Sums of squares for a spin-½ chain of period two with XX, ZX, XZ, YY and Z terms

Each cell n ∈ ℤ has two spins ½, with Pauli matrices (Xₙ, Yₙ, Zₙ) and (X′ₙ, Y′ₙ, Z′ₙ), and

H = Σₙ [−X′ₙXₙ₊₁ − Z′ₙXₙ₊₁ + 0.25 XₙZ′ₙ − 0.5 YₙY′ₙ + Z′ₙ].

Bound the ground-state energy per cell, e, by writing H as a constant plus squares.

Bounds are rounded outwards (lower ones down, upper ones up). Gaps come from the printed numbers.

Term by term, e ≥ −3.75. Anticommuting terms do better: (−X′₁X₂ − Z′₁X₂ − 0.5Y₁Y′₁)² = 2.25, which leaves Z′₁ and 0.25X₁Z′₁, so e ≥ −1 − 0.25 − 1.5 = −2.75.

A square A†A has a nonnegative mean, and a Pauli string's lies in [−1, 1]. Write ≃ for equality once summed over translates.
A = 8 + 3Z′₁ − 2Y₁Y′₁ − 4X′₁X₂ − 4Z′₁X₂ has A†A = 109 + 48Z′₁ − 24X₂ − 32Y₁Y′₁ − 64X′₁X₂ − 64Z′₁X₂ ≃ 109 − 24X₁ + 48Z′₁ − 32Y₁Y′₁ − 64X′₁X₂ − 64Z′₁X₂.
B = 1 + X₁ + Z′₁ + X₁Z′₁ has B†B = 4 + 4X₁ + 4Z′₁ + 4X₁Z′₁.
The summand of H is then ≃ 0.015625 A†A + 0.0625 B†B − 1.953125 + 0.125 X₁, so e ≥ −1.953125 − 0.125 = −2.078125.

Matrix-product states of bond dimension χ give e ≤ −2.051044 (χ = 2) and −2.051066 (χ = 4 to 32). From its unrounded means, the best has ⟨A†A⟩ = 1.36 and ⟨B†B⟩ = 0.070. With their weights these contribute 0.0213 + 0.0044 = 0.0257 to its excess of about 0.0271 over −2.078125, and the leftover strings the rest. The best product state found has −2.015564, which puts the correlation energy at about 0.035502. Gaps to −2.051066 below are fractions of that.

A semidefinite program finds the best squares built from all strings, of limited length, in a window of sites (ordered 1, 1′, 2, …), with leftover terms of H bounded by their size:

most factors | most sites spanned | window | strings | e ≥ | gap | time
1 | 1 | 4 | 13 | −2.368 | 893% | 0.01 s
1 | 1 | 12 | 37 | −2.367 | 890% | 0.02 s
2 | 2 | 4 | 40 | −2.0522 | 3.2% | 0.03 s
2 | 2 | 10 | 112 | −2.05118 | 0.32% | 0.7 s
2 | 3 | 6 | 100 | −2.051090 | 0.068% | 0.4 s
3 | 3 | 4 | 112 | −2.0522 | 3.2% | 0.2 s
3 | 3 | 6 | 208 | −2.051071 | 0.014% | 4 s
2 | 3 | 10 | 184 | −2.051074 | 0.023% | 6 s

So −2.051071 ≤ e ≤ −2.051066. The lower bound comes from the row (3, 3, 6), by a separate certificate that is not printed. The row (2, 3, 6) falls from −2.051090 to −2.051118 when the squares may not use Xₙ anywhere, −2.051107 without X′ₙ, −2.051106 without Z′ₙ and −2.051101 without Y′ₙ. Dropping the identity, XₙX′ₙ, Z′ₙXₙ₊₁ or XₙZ′ₙ alone costs at most 0.000007. Other strings, which it uses no more than these, were not tested.

uncertified mean | best row's optimum | trial state
X′ₙXₙ₊₁ | 0.486 | 0.486
Z′ₙXₙ₊₁ | 0.850 | 0.850
XₙZ′ₙ | 0.867 | 0.867
YₙY′ₙ | 0.142 | 0.142
Z′ₙ | −0.860 | −0.860
Xₙ | −0.989 | −0.989